Closing an energy window from both sides: 8 electrons in 7 orbitals of the molecule C=C1CSS1 with its C1–H6 and C1–H7 bonds stretched to 2.30 Å

The molecule C₃H₄S₂ (SMILES C=C1CSS1, with its heavy atoms numbered from the left), with its C1–H6 and C1–H7 bonds stretched from 1.08 to 2.30 Å. Bond lengths in Å: C1–C2 1.32. We keep 8 electrons in 7 localized RHF/6-31G orbitals, and freeze the other 46. Filled in the mean field: 1 = σ(H6–C1–H7), 2 = sp(C1), 3 = π(C1–C2), 4 = p(S5). Empty: 5 = π*(C1–C2), 6 = σ*(C1–H6), 7 = σ*(H6–C1–H7).

H = Σ h_pq E_pq + ½ Σ (pq|rs)(E_pq E_rs − δ_qr E_ps), where E_pq = a_p†a_q + b_p†b_q, and a and b annihilate up and down electrons. Our bounds are for this finite model, defined by these rounded integrals, with h_pq = h_qp, (pq|rs) = (qp|rs) = (rs|pq) and all others zero. Repulsion integrals under 5 were replaced by their mean field. All energies are in millihartree.
h11 = −1991, h22 = −2598, h33 = −2511, h44 = −1941, h55 = −2226, h66 = −2317, h77 = −1939, h12 = 21, h16 = −373, h17 = 19, h27 = 376, h34 = −26, h35 = −191, h45 = 115, h67 = −16
(11|11) = 321, (11|22) = 317, (11|33) = 242, (11|44) = 143, (11|55) = 246, (11|66) = 324, (11|77) = 337, (22|22) = 491, (22|33) = 352, (22|44) = 160, (22|55) = 374, (22|66) = 439, (22|77) = 349, (33|33) = 467, (33|44) = 226, (33|55) = 470, (33|66) = 380, (33|77) = 245, (44|44) = 471, (44|55) = 236, (44|66) = 176, (44|77) = 138, (55|55) = 493, (55|66) = 394, (55|77) = 255, (66|66) = 484, (66|77) = 337, (77|77) = 378
(12|12) = 70, (16|16) = 86, (17|17) = 132, (23|23) = 30, (25|25) = 42, (26|26) = 57, (27|27) = 98, (34|34) = 5, (35|35) = 142, (36|36) = 12, (37|37) = 7, (45|45) = 16, (56|56) = 14, (57|57) = 12, (67|67) = 79
(11|16) = −9, (11|17) = 5, (11|27) = 6, (11|34) = −7, (11|35) = 44, (11|45) = −18, (22|16) = 85, (22|27) = −123, (22|34) = −19, (22|35) = 113, (22|45) = −36, (33|16) = 93, (33|27) = −87, (33|35) = −7, (33|45) = −40, (44|12) = −12, (44|16) = 26, (44|17) = −12, (44|27) = −16, (44|34) = 8, (44|35) = −40, (44|45) = 43, (44|67) = 10, (55|16) = 97, (55|27) = −100, (55|35) = −6, (55|45) = −41, (66|12) = 5, (66|16) = 98, (66|17) = 7, (66|27) = −92, (66|34) = −15, (66|35) = 90, (66|45) = −36, (77|12) = −6, (77|16) = −22, (77|17) = −10, (77|34) = −9, (77|35) = 56, (77|45) = −20, (77|67) = 6
(12|17) = 73, (12|26) = 19, (12|67) = −68, (13|36) = 6, (13|56) = 6, (15|36) = 6, (15|56) = 6, (16|27) = −77, (16|34) = −6, (16|35) = 33, (16|45) = −12, (16|67) = 6, (17|26) = −32, (17|27) = −5, (17|67) = −87, (23|24) = −6, (23|25) = 35, (23|37) = −14, (23|57) = −18, (24|25) = −7, (25|37) = −16, (25|57) = −22, (26|67) = −8, (27|34) = 8, (27|35) = −48, (27|45) = 14, (34|35) = −23, (35|45) = −7, (36|56) = 11, (37|57) = 9

We want a narrow window on the energy E of the lowest singlet. Is the lower bound or the trial state more at fault? The variational 2-RDM (two-electron reduced density matrix) lower bound, or bootstrap, is a semidefinite program. Its unknowns are the one- and two-body moments (expectation values), and it minimizes ⟨H⟩ under conditions that the true state meets. The moments that it finds, the minimizer, need not be those of any state. They can be taken real, and averaged over spin rotations and the changes of orbitals' signs that leave H unchanged. We start with the sum rules ⟨N⟩ = 8, ⟨E_pq N⟩ = 8⟨E_pq⟩ and ⟨S²⟩ = 0, and with ⟨O†O⟩ ≥ 0 for every O that removes two electrons (the P condition), adds two (Q) or moves one (G). At each step we try further conditions, going on to larger ones, up to a limit, if none gains much. We shortlist them by their results, and from that list keep the cheapest that gains at least two thirds as much as the best. We then try some larger trial states, and take the smallest that would gain more than that condition did. As if full CI were out of reach, we allow at most 416 coefficients.

For orbital 1, say, α1 = a1†a1, β1 = b1†b1, α1′ = 1 − α1, n1 = E11, m1 = 2 − n1, S1 is its spin, and s1 and d1 project on single and double occupation. A configuration lists the number of electrons in each orbital. The upper bound comes from a cheap configuration-interaction (CI) trial state, here CI in the configurations 2222000, 0222002, 1122011, 2202200, 2022002 and 0222020, at −10913.288. Its main configurations, with their weights rounded down, are 2222000 76.4%, 0222002 15.2%, 1122011 5.3%, 2202200 2.2%, 2022002 0.49%, 0222020 0.28%. We start from the minimizer's likeliest configuration, and add others, now and later, in order of their gains in perturbation theory. Numbers are computed in floating point unless they are called proved. Proved bounds are rounded outwards. Unproved energies and gains can be off by 1 in their last digit, as we round them so that they add up. Working uses the printed numbers, an expectation value given without working uses the unrounded moments, and a 0 may be a small number rounded.

Step 1. P, Q and G give −10961.390, which leaves a gap of 48.102. We show a few of the moments, rounded, in units of 10⁻⁴. We mostly pick ones that differ a lot from the trial state's, or that a test below depends on.
moment | meaning | trial state | minimizer
d5 | π*(C1–C2) doubly occupied | 226 | 507
m2 | holes in sp(C1) | 633 | 1402
m3 | holes in π(C1–C2) | 452 | 1159
n6 | electrons in σ*(C1–H6) | 592 | 1342
S5·S7 | spin correlation of π*(C1–C2) and σ*(H6–C1–H7) | 0 | −153
E53² | a pair from π(C1–C2) to π*(C1–C2) | −2629 | −3985
E72E53 | electrons from sp(C1) to σ*(H6–C1–H7) and from π(C1–C2) to π*(C1–C2) | 0 | 1428
Against the trial state, the minimizer changes the terms of H that move no electrons by +57.90. Among the others, it saves most on moving a pair from π(C1–C2) to π*(C1–C2) (−19.25), then two electrons from sp(C1) and π(C1–C2) to π*(C1–C2) and σ*(H6–C1–H7) (−18.00), then a pair from sp(C1) to σ*(C1–H6) (−16.76).
With K = n5 + n6 + n7 electrons excited, ⟨K(K − 1)⟩/⟨K⟩ would be 1 for double excitations alone. It is 1.00 in the trial state and 1.54 in the minimizer, whose excitations come in larger bunches.

Erdahl's T1 condition is ⟨O†O + OO†⟩ ≥ 0 for any sum O of products of three annihilators. The three-body terms cancel. T2 is like T1, but for products of a creator followed by two annihilators. The negative eigenvalues of the whole T1 matrix, over spin orbitals, add up to −6929 in those units, with most weight on products of the orbitals 256 (9%), 267 (8%), 135 (7%) and 257 (7%). Those of T2 add up to −30427, led by 2†13 (4%), 1†25 (4%), 1†26 (3%) and 3†27 (3%).

To find the numbered tests, we scan thousands of simple inequalities at the minimizer, and pick a few that it breaks, favouring short ones with a large estimated gain.

(1) X = α5 + α7 − β5 takes integer values, so X(X − 1) ≥ 0.
⟨½X(X − 1)⟩ = ⟨β5 − α5β5 + α5α7 − β5α7⟩ = 532 − 507 + 138 − 240 = −77, which is impossible. The trial state gives 0.

(2) Let T = S4 + S5 + S7, the spin of p(S5), π*(C1–C2) and σ*(H6–C1–H7), and X = s7 − s4 − s5. If just 7 is singly occupied, X = 1 and a spin is left over, so T² ≥ ¾. Otherwise X ≤ 0. So T² ≥ ¾X.
⟨T² − ¾X⟩ = ⟨(3/2) s4 + (3/2) s5 + 2 S4·S5 + 2 S4·S7 + 2 S5·S7⟩ = (3/2)(42) + (3/2)(50) + 2(−7) + 2(7) + 2(−153) = −168, which is impossible. The trial state gives 0.

Braces limit O to some orbitals. Three sets in braces give the orbitals for each of O's three factors. Doublet or quartet limits O to that spin. We can ask that a few orbitals have a positive reduced density matrix, with only the electron numbers and spins that the other orbitals can complete. Its higher moments are new unknowns, shared with any other condition on those orbitals.
A condition's cost is its number of Lagrange multipliers: one for an equation or inequality, and r(r + 1)/2 for each spin block with r rows, which makes 3724 for P, Q and G. Its least eigenvalue is that of its matrix at the current minimizer, in the moments' units, with a row for each distinct product of operators. Its gain is the rise in the bound when we add it and solve again. A density matrix has a row for each allowed state. Higher moments are chosen to make the least eigenvalue as large as possible, even where kept conditions share them.
To search for good orbitals for a type of condition, we estimate the gains of many choices, solve with up to three of the most promising, and list the best. Other candidates may just take the orbitals of a numbered test. In all we solve with 12 conditions, and list 8.
condition | cost | least eigenvalue | gain
density matrix of {5,7} | 15 | −19 | 0.767
(1) for every choice of orbitals | 42 | – | 0.785
(2) for every choice of orbitals | 105 | – | 0.473
density matrix of {1,6,7} | 105 | −8.9 | 1.553
density matrix of {4,5,7} | 105 | −4.9 | 0.818
T2 on {1,6,7} | 423 | −121 | 1.057
quartet T1 | 630 | −99 | 1.449
T1 on {1,6}{1,5,7}{1,2,3,7} | 735 | −218 | 4.377
We keep T1 on {1,6}{1,5,7}{1,2,3,7}, and the gap falls to 43.725.

We can also lower the upper bound. The trial state has 7 coefficients, one for each spin-adapted configuration, and we try some with more.
trial state | coefficients | fall in energy
CI with no singly occupied orbital (DOCI) | 35 | −27.393
CI with a fixed number of electrons in each group of orbitals (2 in {1,7}, 2 in {2,6}, 2 in {3,5}, 2 in {4}) | 37 | 16.413
multireference CISD (up to two electrons moved from 2222000 or 0222002) | 148 | 25.152
CI with at most two singly occupied orbitals | 245 | −13.702
We move to CI with a fixed number of electrons in each group of orbitals (2 in {1,7}, 2 in {2,6}, 2 in {3,5}, 2 in {4}), at −10929.701, and the gap falls to 27.312.

Step 2.
moment | meaning | trial state | minimizer
d5 | π*(C1–C2) doubly occupied | 370 | 489
m1n7 | holes in σ(H6–C1–H7) times electrons in σ*(H6–C1–H7) | 8922 | 7477
m3n6 | holes in π(C1–C2) times electrons in σ*(C1–H6) | 81 | 946
S2·S5 | spin correlation of sp(C1) and π*(C1–C2) | −1 | 73
E72² | a pair from sp(C1) to σ*(H6–C1–H7) | 0 | −1709
⟨K(K − 1)⟩/⟨K⟩ is 1.46, against 1.19 in the trial state.

The negative eigenvalues of T1 add up to −3730, led by 257 (24%), 136 (21%), 235 (8%) and 135 (5%). Those of T2 add up to −18690, led by 3†27 (6%), 7†36 (5%), 5†16 (5%) and 1†25 (4%).

(3) W = S5·S7 − S2·S5 vanishes unless π*(C1–C2) has an unpaired electron. If only orbital 7 has one too, W ≥ −¾, and if only 2 has, W ≥ −¼. If both have, W is 0 in the quartet and ±½√3 in the doublets. So, rounding down, W ≥ −⅞ s5.
⟨⅞ s5 + S5·S7 − S2·S5⟩ = ⅞(43) + (−92) − 73 ≈ −127, which is impossible. The trial state gives 4.1.

(4) The spin of sp(C1) can couple to π*(C1–C2) only while that holds one electron, and S2·S5 is −¾ in a singlet and ¼ in a triplet. So S2·S5 ≤ ¼ s5.
⟨¼ s5 − S2·S5⟩ = ¼(43) − 73 ≈ −62, which is impossible. The trial state gives 2.3.

We solve with 14 conditions, and list 8.
condition | cost | least eigenvalue | gain
(3) alone | 1 | – | 0.656
density matrix of {2,5} | 15 | −31 | 0.479
T2 on {2,5} | 39 | −76 | 0.380
(4) for every choice of orbitals | 42 | – | 0.479
density matrix of {1,6,7} | 105 | −0.96 | 0.074
(3) for every choice of orbitals | 210 | – | 0.656
quartet T1 on {1,2,3,5,6,7} | 210 | −105 | 0.507
quartet T2 on {2,3,5,7} | 300 | −107 | 2.506
The last addition has cut the gain of the density matrix of {1,6,7} from 1.553 to 0.074. We keep quartet T2 on {2,3,5,7}, and the gap falls to 24.806.

trial state | coefficients | fall in energy
the same CI with 2112101, 2022002 and 1222010 added | 41 | 7.302
the same CI with 2112101, 2022002, 1222010, 0222020, 1212110, 2022200, 2211200 and 0122021 added | 47 | 11.460
CISD (up to two electrons moved from 2222000) | 91 | −3.800
multireference CISD (up to two electrons moved from 2222000, 0222002 or 1122011) | 275 | 13.874
We move to the same CI with 2112101, 2022002 and 1222010 added, at −10937.003, and the gap falls to 17.504.

Step 3.
moment | meaning | trial state | minimizer
m1n7 | holes in σ(H6–C1–H7) times electrons in σ*(H6–C1–H7) | 8630 | 7377
m2m3 | holes in sp(C1) times holes in π(C1–C2) | 131 | 656
m2n7 | holes in sp(C1) times electrons in σ*(H6–C1–H7) | 1019 | 1728
m3n6 | holes in π(C1–C2) times electrons in σ*(C1–H6) | 81 | 680
E61² | a pair from σ(H6–C1–H7) to σ*(C1–H6) | −73 | −1420
Against the trial state, the minimizer changes the terms of H that move no electrons by +19.17. Among the others, it saves most on moving a pair from σ(H6–C1–H7) to σ*(C1–H6) (−11.59), then a pair from sp(C1) to σ*(H6–C1–H7) (−8.35), then an electron from σ(H6–C1–H7) to σ*(C1–H6) (−8.11).
⟨K(K − 1)⟩/⟨K⟩ is 1.39, against 1.19 in the trial state.

The negative eigenvalues of T1 add up to −2618, led by 257 (24%), 136 (20%), 135 (5%) and 235 (5%). Those of T2 add up to −13374, led by 3†27 (6%), 7†36 (5%), 1†25 (5%) and 6†57 (5%).

(5) This tests the amplitude for moving two electrons from σ(H6–C1–H7) and σ*(C1–H6) to sp(C1) and σ*(H6–C1–H7) with the T2 operators u = b3†a2a7, v = b3†a1a6 and w = b2†a3a7, writing (u,v) for ⟨u†v + vu†⟩.
(u,u) = ⟨α2β3′α7 + α2′β3α7′⟩ = ⟨α2′ − α2′β3′ − α2′α7 + β3′α7⟩ = 677 − 174 − 541 + 75 = 37
(v,v) = ⟨α1β3′α6 + α1′β3α6′⟩ = ⟨α1′ − α1′β3′ − α1′α6 + β3′α6⟩ = 2128 − 86 − 476 + 155 = 1721
(w,w) = ⟨β2′α3α7 + β2α3′α7′⟩ = ⟨α3′ − β2′α3′ + β2′α7 − α3′α7⟩ = 532 − 174 + 323 − 93 = 588
(u,v) = ⟨a2†a7†a6a1⟩ = 456
(u,w) = ⟨−a3†b3†b2a2⟩ = −83
(v,w) = 0
For O = 7u − 2v + w, (O,O) = 49(37) + 4(1721) + 588 − 28(456) + 14(−83) − 4(0) = −4645, which is impossible. The trial state gives 7224.

We solve with 11 conditions, and list 7.
condition | cost | least eigenvalue | gain
(3) alone | 1 | – | 0.012
(5) with any coefficients | 6 | −88 | 0.361
T2 on {2,3}†{6,7}{1,2,3} | 378 | −88 | 0.362
quartet T1 | 630 | −81 | 0.314
density matrix of {2,3,5,7} | 902 | −3.1 | 3.363
T1 on {3,5}{1,2,5,6}{1,2,3,6,7} | 1264 | −145 | 1.708
quartet T2 on {1,2,3,6,7} | 1275 | −113 | 0.954
We keep the density matrix of {2,3,5,7}, and the gap falls to 14.141.

trial state | coefficients | fall in energy
the same CI with 0222020, 1212110 and 2022200 added | 45 | 2.668
the same CI with 0222020, 1212110, 2022200, 0122021, 2211200, 2121101, 2002202 and 1012112 added | 52 | 5.259
CISDT (up to three electrons moved from 2222000) | 255 | −8.388
multireference CISD (up to two electrons moved from 2222000, 0222002 or 1122011) | 275 | 6.572
We move to the same CI with 0222020, 1212110, 2022200, 0122021, 2211200, 2121101, 2002202 and 1012112 added, at −10942.262, and the gap falls to 8.882.

Step 4.
moment | meaning | trial state | minimizer
m1n7 | holes in σ(H6–C1–H7) times electrons in σ*(H6–C1–H7) | 7899 | 7224
m2n7 | holes in sp(C1) times electrons in σ*(H6–C1–H7) | 1149 | 1712
m3n5 | holes in π(C1–C2) times electrons in π*(C1–C2) | 1527 | 1724
E61 | an electron from σ(H6–C1–H7) to σ*(C1–H6) | −461 | −141
E31E65 | electrons from σ(H6–C1–H7) to π(C1–C2) and from π*(C1–C2) to σ*(C1–H6) | −401 | −826
⟨K(K − 1)⟩/⟨K⟩ is 1.41, against 1.20 in the trial state.

The negative eigenvalues of T1 add up to −1172, led by 135 (11%), 136 (10%), 126 (5%) and 257 (4%). Those of T2 add up to −8053, led by 1†26 (4%), 6†16 (3%), 5†35 (3%) and 1†27 (2%).

(6) This tests the amplitude for moving two electrons from σ(H6–C1–H7) and π*(C1–C2) to π(C1–C2) and σ*(C1–H6) with the T2 operators u = a1†a3a5, v = b1†b3a5 and w = b6†a5b5.
(u,u) = ⟨α1′α3α5 + α1α3′α5′⟩ = ⟨α3′ − α1′α3′ + α1′α5 − α3′α5⟩ = 486 − 93 + 96 − 436 = 53
(v,v) = ⟨β1′β3α5 + β1β3′α5′⟩ = ⟨β3′ − β1′β3′ + β1′α5 − β3′α5⟩ = 486 − 93 + 104 − 426 = 71
(w,w) = ⟨α5β5β6′ + α5′β5′β6⟩ = ⟨β6 + α5β5 − α5β6 − β5β6⟩ = 622 + 409 − 96 − 90 = 845
(u,v) = ⟨a1†b3†b1a3⟩ = 1
(u,w) = ⟨−a3†b6†b5a1⟩ = 188
(v,w) = ⟨−b3†b6†b5b1⟩ = 225
For O = 2u + 2v − w, (O,O) = 4(53) + 4(71) + 845 + 8(1) − 4(188) − 4(225) = −303, which is impossible. The trial state gives 355.

Three-positivity is ⟨O†O⟩ ≥ 0 for every O with terms of degree one and three, with the three-body moments as new unknowns.
We solve with 28 conditions, and list 9. From a long list like this one we also drop some at random, but never the best of all.
condition | cost | least eigenvalue | gain
(6) with any coefficients | 6 | −35 | 0.036
density matrix of {1,2,6,7} | 902 | −1.9 | 1.569
density matrix of {1,3,5,6} | 902 | −3.1 | 1.010
T1 on {3,5}{1,2,5,6}{1,2,3,6,7} | 1264 | −71 | 0.355
quartet T2 on {1,2,3,6,7} | 1275 | −60 | 0.526
T1 on {1,2,3,5,6,7} | 2695 | −82 | 1.455
quartet T2 on {2,3,5,6,7}†{1,2,5,6}{2,3,4,5,6,7} | 4095 | −81 | 0.986
three-positivity on {1,2,6,7} | 5732 | −58 | 1.417
all of T1 | 6958 | −97 | 2.028
We keep the density matrix of {1,2,6,7}, and the gap falls to 7.313.

trial state | coefficients | fall in energy
the same CI with 1022012, 0112121 and 0022202 added | 56 | 1.171
the same CI with 1022012, 0112121, 0022202, 0211202, 0202220, 0122201, 2220200 and 2012102 added | 61 | 1.897
multireference CISD (up to two electrons moved from 2222000, 0222002 or 1122011) | 275 | 1.313
We move to the same CI with 1022012, 0112121, 0022202, 0211202, 0202220, 0122201, 2220200 and 2012102 added, at −10944.159, and the gap falls to 5.416.

Step 5.
moment | meaning | trial state | minimizer
d5 | π*(C1–C2) doubly occupied | 375 | 407
m1n7 | holes in σ(H6–C1–H7) times electrons in σ*(H6–C1–H7) | 7747 | 7220
n5n6 | electrons in π*(C1–C2) times electrons in σ*(C1–H6) | 126 | 324
E61 | an electron from σ(H6–C1–H7) to σ*(C1–H6) | −359 | −104
E31E65 | electrons from σ(H6–C1–H7) to π(C1–C2) and from π*(C1–C2) to σ*(C1–H6) | −455 | −770
Against the trial state, the minimizer changes the terms of H that move no electrons by +11.11. Among the others, it saves most on moving an electron from σ(H6–C1–H7) to σ*(C1–H6) (−5.24), then a pair from sp(C1) to σ*(H6–C1–H7) (−3.53), then two electrons from sp(C1) and π(C1–C2) to π*(C1–C2) and σ*(H6–C1–H7) (−3.31).

The negative eigenvalues of T1 add up to −573, led by 135 (14%), 136 (8%), 257 (7%) and 356 (6%). Those of T2 add up to −4347, led by 5†35 (4%), 3†35 (3%), 3†13 (3%) and 5†15 (3%).

(7) This tests the amplitude for moving two electrons from σ(H6–C1–H7) and π*(C1–C2) to π(C1–C2) and σ*(C1–H6) with the T2 operators u = b5†a3a5, v = b6†a1a5 and w = b7†a2a5.
(u,u) = ⟨α3α5β5′ + α3′α5′β5⟩ = ⟨α5 − α3′α5 + α3′β5 − α5β5⟩ = 486 − 429 + 420 − 407 = 70
(v,v) = ⟨α1α5β6′ + α1′α5′β6⟩ = ⟨α5 − α1′α5 + α1′β6 − α5β6⟩ = 486 − 85 + 238 − 89 = 550
(w,w) = ⟨α2α5β7′ + α2′α5′β7⟩ = ⟨α5 − α2′α5 + α2′β7 − α5β7⟩ = 486 − 94 + 282 − 139 = 535
(u,v) = ⟨−a3†b6†b5a1⟩ = 175
(u,w) = ⟨−a3†b7†b5a2⟩ = −160
(v,w) = ⟨−a1†b7†b6a2⟩ = −168
For O = 4u − v + w, (O,O) = 16(70) + 550 + 535 − 8(175) + 8(−160) − 2(−168) = −139, which is impossible. The trial state gives 288.

We solve with 7 conditions, and list 6.
condition | cost | least eigenvalue | gain
(7) with any coefficients | 6 | −8.5 | 0.051
density matrix of {2,3,4,5} | 902 | −0.51 | 1.260
T1 on {4,5}{1,2,3,4,6,7}{1,2,3,5,6,7} | 2953 | −41 | 0.392
all of T1 | 6958 | −66 | 1.156
T2 on {1,2,3,5,6} | 9150 | −75 | 0.526
quartet T2 | 10878 | −51 | 1.002
We keep the density matrix of {2,3,4,5}, and the gap falls to 4.156.

trial state | coefficients | fall in energy
the same CI with 1221110, 2122001 and 1111211 added | 69 | 0.426
the same CI with 1221110, 2122001, 1111211, 0102221, 1122002, 0221102, 1002212 and 1022210 added | 74 | 0.822
The condition gained more, so the trial state stays.

Step 6.
moment | meaning | trial state | minimizer
m2 | holes in sp(C1) | 1192 | 1350
m1n7 | holes in σ(H6–C1–H7) times electrons in σ*(H6–C1–H7) | 7747 | 7228
S6·S7 | spin correlation of σ*(C1–H6) and σ*(H6–C1–H7) | −423 | −489
E61 | an electron from σ(H6–C1–H7) to σ*(C1–H6) | −359 | −110
E72² | a pair from sp(C1) to σ*(H6–C1–H7) | −1305 | −1686

The negative eigenvalues of T1 add up to −323, led by 135 (15%), 356 (8%), 357 (6%) and 136 (6%). Those of T2 add up to −2594, led by 3†13 (4%), 3†35 (4%), 5†35 (4%) and 3†37 (3%).

We solve with 6 conditions, and list 5.
condition | cost | least eigenvalue | gain
quartet T1 | 630 | 2.4 | 0.000
density matrix of {1,3,5,6} | 902 | −1.4 | 0.591
all of T1 | 6958 | −47 | 0.409
quartet T2 | 10878 | −51 | 0.562
T2 on {1,2,5,6,7}†{1,2,3,4,5,6,7}{1,2,3,4,5,6,7} | 35700 | −50 | 0.975
We keep T2 on {1,2,5,6,7}†{1,2,3,4,5,6,7}{1,2,3,4,5,6,7}, and the gap falls to 3.181.

trial state | coefficients | fall in energy
the same CI with 1221110, 2122001 and 1111211 added | 69 | 0.426
the same CI with 1221110, 2122001, 1111211, 0102221, 1122002, 0221102, 1002212 and 1022210 added | 74 | 0.822
The condition gained more, so the trial state stays.

We stop here, as the conditions have grown too costly.

T2′ extends T2 by letting each of its two squares add its own single annihilators, on any of the same orbitals, to O.
These six additions cost 39441. Leaving out each addition in turn would lose 0.000, 0.000, 0.702, 0.453, 0.696 and 0.975. So T1 on {1,6}{1,5,7}{1,2,3,7}, for one, could now be dropped. For comparison, with the last trial state, P, Q and G would leave 6.491 with all of T1 at a cost of 6958, or 2.076 with all of T2′ at a cost of 74781.

For the conditions that we kept, the Lagrange multipliers write H as a constant plus terms with nonnegative expectation values (a sum-of-squares certificate, too long to print). Rounding them and the trial state, checking in exact arithmetic and rounding the result outwards proves −10947.340 ≤ E ≤ −10944.158.
Evaluating the certificate in the trial state shows where the remaining gap is, rounded so as to add up: 0.085 in P, 0.199 in Q, 1.054 in G, 0.243 in the density matrix of {2,3,5,7}, 0.280 in the density matrix of {1,2,6,7}, 0.298 in the density matrix of {2,3,4,5} and 1.022 in T2 on {1,2,5,6,7}†{1,2,3,4,5,6,7}{1,2,3,4,5,6,7}. The other conditions have under 0.001 each. Full CI, which is affordable here, gives −10945.594, so 1.435 of the gap is the trial state's own error.